The lowest [3,1]P° level of four electrons on a many-valley donor of charge 10, by projecting the repulsion

In an isotropic effective-mass model, four electrons with spin and valley labels are bound to a fixed charge Z = 10. In the continuum and in effective hartree, H = Σᵢ(pᵢ²/2 − 10/rᵢ) + Σᵢ<ⱼ 1/rᵢⱼ. The sector [3,1]P° has an orbital function of Young symmetry [3,1] (three electrons can share an orbital, but not four), L = 1 and odd parity, with multiplets at E₁ ≤ E₂ ≤ …. Enclose E₁.

Bounds and ranges are rounded outwards (lower ends down, upper ends up), with the blocks' levels rounded down. The shares kept and each step's gap come from the printed numbers.

Without repulsion the orbitals lie at −50/n², and [3,1]P° begins with 1s³2p at −162.5; 1s³3p at −155.556. So E₁ ≥ −162.5. As Z → ∞ the lowest level becomes 1s³2p. The hydrogenic Slater integrals of 1s³2p, in units of Z, are F⁰ = 5/8 for 1s²; F⁰ = 59/243, G¹ = 112/2187 for 1s2p.

For a projector P on pair functions, Cauchy–Schwarz gives 1/r₁₂ ≥ P(P r₁₂ P)⁻¹P (Bazley). With a single function this replaces ⟨1/r₁₂⟩ by 1/⟨r₁₂⟩. At Z = 10 the six pairs of 1s³2p [3,1]P° are:
pair | number | ⟨1/r₁₂⟩ | ⟨r₁₂⟩ | share kept
1s² [2]S | 3 | F⁰ = 6.250 | 0.2188 | 73%
1s2p [1,1]P° | 2 | F⁰ − G¹/3 = 2.257 | 0.5381 | 82%
1s2p [2]P° | 1 | F⁰ + G¹/3 = 2.599 | 0.5108 | 75%
Summed over pairs, that keeps 19.4 of a repulsion of 25.9.

Let P cover all pairs from 1s, 2p, so that an electron outside this set feels no repulsion. Lower all omitted orbitals of each l to the first of them, written for instance ≥3p (Fox). This comparison Hamiltonian splits into blocks. The inner block, with all four in the set, has three states, starting at −143.061. The others have infinitely degenerate levels. Here are the lowest few, one for each symmetry of the core, which is named by its largest component:
1s³ [3]S + ≥3p: −136.236 − 50/9 ≥ −141.792
1s²2p [2,1]P° + ≥2s: −104.146 − 50/4 ≥ −116.646
No such block undercuts −143.061, so E₁ ≥ −143.061.

Next we add hydrogenic shells or compact orbitals r^(l+j) exp(−20r), j = 0, 1, …, whose one-electron levels are also replaced by lower bounds. Compact (1,1) means one s and one p in all. At each step E₁ lies above the lesser of the two block columns, and below full CI in the same orbitals, all verified in interval arithmetic. Gaps are relative to 24.168, the best CI energy's rise above −162.5, and times leave out the integrals and the other moves.
step | added | states | inner block's lowest level | lowest other block | CI | gap | seconds | other moves tried, and their gaps
1 | 1s, 2p | 3 | −143.061 | [3]S + ≥3p at −141.792 | −136.640 | 27% | 0.1 | –
2 | compact (1,1) | 40 | −140.330 | [3]S + ≥3p at −139.097 | −137.002 | 14% | 0.04 | 3p: 23%
3 | compact (2,2,1) | 384 | −139.383 | [3]S + ≥3p at −138.268 | −137.486 | 7.8% | 0.3 | 3p: 11%
4 | 3p | 732 | −139.279 | [3]S + ≥4p at −135.835 | −138.064 | 5.0% | 0.2 | compact (3,3,2,1): 5.2%; 3d: 7.7%
5 | compact (3,3,2,1) | 3694 | −138.920 | [3]S + ≥4p at −135.583 | −138.225 | 2.9% | 0.7 | 4p: 4.8%; 3d: 4.9%
6 | compact (5,4,3,2) | 13950 | −138.751 | [3]S + ≥4p at −135.480 | −138.295 | 1.9% | 2.5 | 4p: 2.7%; 3d: 2.8%
7 | compact (7,6,5,4,3) | 122504 | −138.595 | [3]S + ≥4p at −135.386 | −138.332 | 1.1% | 27 | 4p: 1.7%; 3d: 1.8%
Thus −138.595 ≤ E₁ ≤ −138.332, from step 7.

These diagnostics are uncertified, and use unrounded values. The last CI state's repulsion of 22.4 comes mainly from the pair symmetries below. The fourth column is the share that the projection misses in each step's own CI state. The last is how far the lowest inner level, whichever state that then is, falls if this symmetry's repulsion is dropped.
symmetry | pairs | repulsion | missed at steps 1–7 | fall
[2]S | 3.00 | 17.1 | 27%, 6.6%, 3.1%, 3.1%, 2.2%, 1.7%, 1.2% | 17.7
[1,1]P° | 2.00 | 3.42 | 18%, 12%, 6.0%, 2.8%, 1.4%, 0.71%, 0.20% | 3.73
[2]P° | 1.00 | 1.89 | 25%, 15%, 7.3%, 4.0%, 2.1%, 1.4%, 0.61% | 2.02
In all 0.22 is missed, 92% of it in [2]S pairs, against a last gap of 0.263. Traces aside, the CI state (in brackets, the inner block's) has 2.999 (2.999) s and 1.001 (1.001) p electrons, and in unscreened orbitals it includes 86.6% (87.0%) 1s³2p and 11% (9.6%) 1s³3p.

The [3,1]P° continuum starts at the lowest [3]S level of three electrons, which a separate calculation puts in [−132.06, −132.05]. So E₁ is bound by 6.27 to 6.55. With the inner block's next level in place of its lowest, the lower bound on E₂ first clears −138.332 at step 3, with −138.268, and reaches −135.386 at step 7, which proves E₂ − E₁ ≥ 2.946.

Beyond first order, Δ = E₁ + (13/8)Z² − 2.58632Z lies in [−1.959, −1.695]. Projection and CI at other charges give:
Z = 6 (1s, 2p–4p, 3d–4d + 14 compact): E₁ in [−44.893, −44.709], Δ in [−1.911, −1.726]
Z = 18 (1s, 2p + 25 compact): E₁ in [−482.185, −481.491], Δ in [−2.239, −1.544]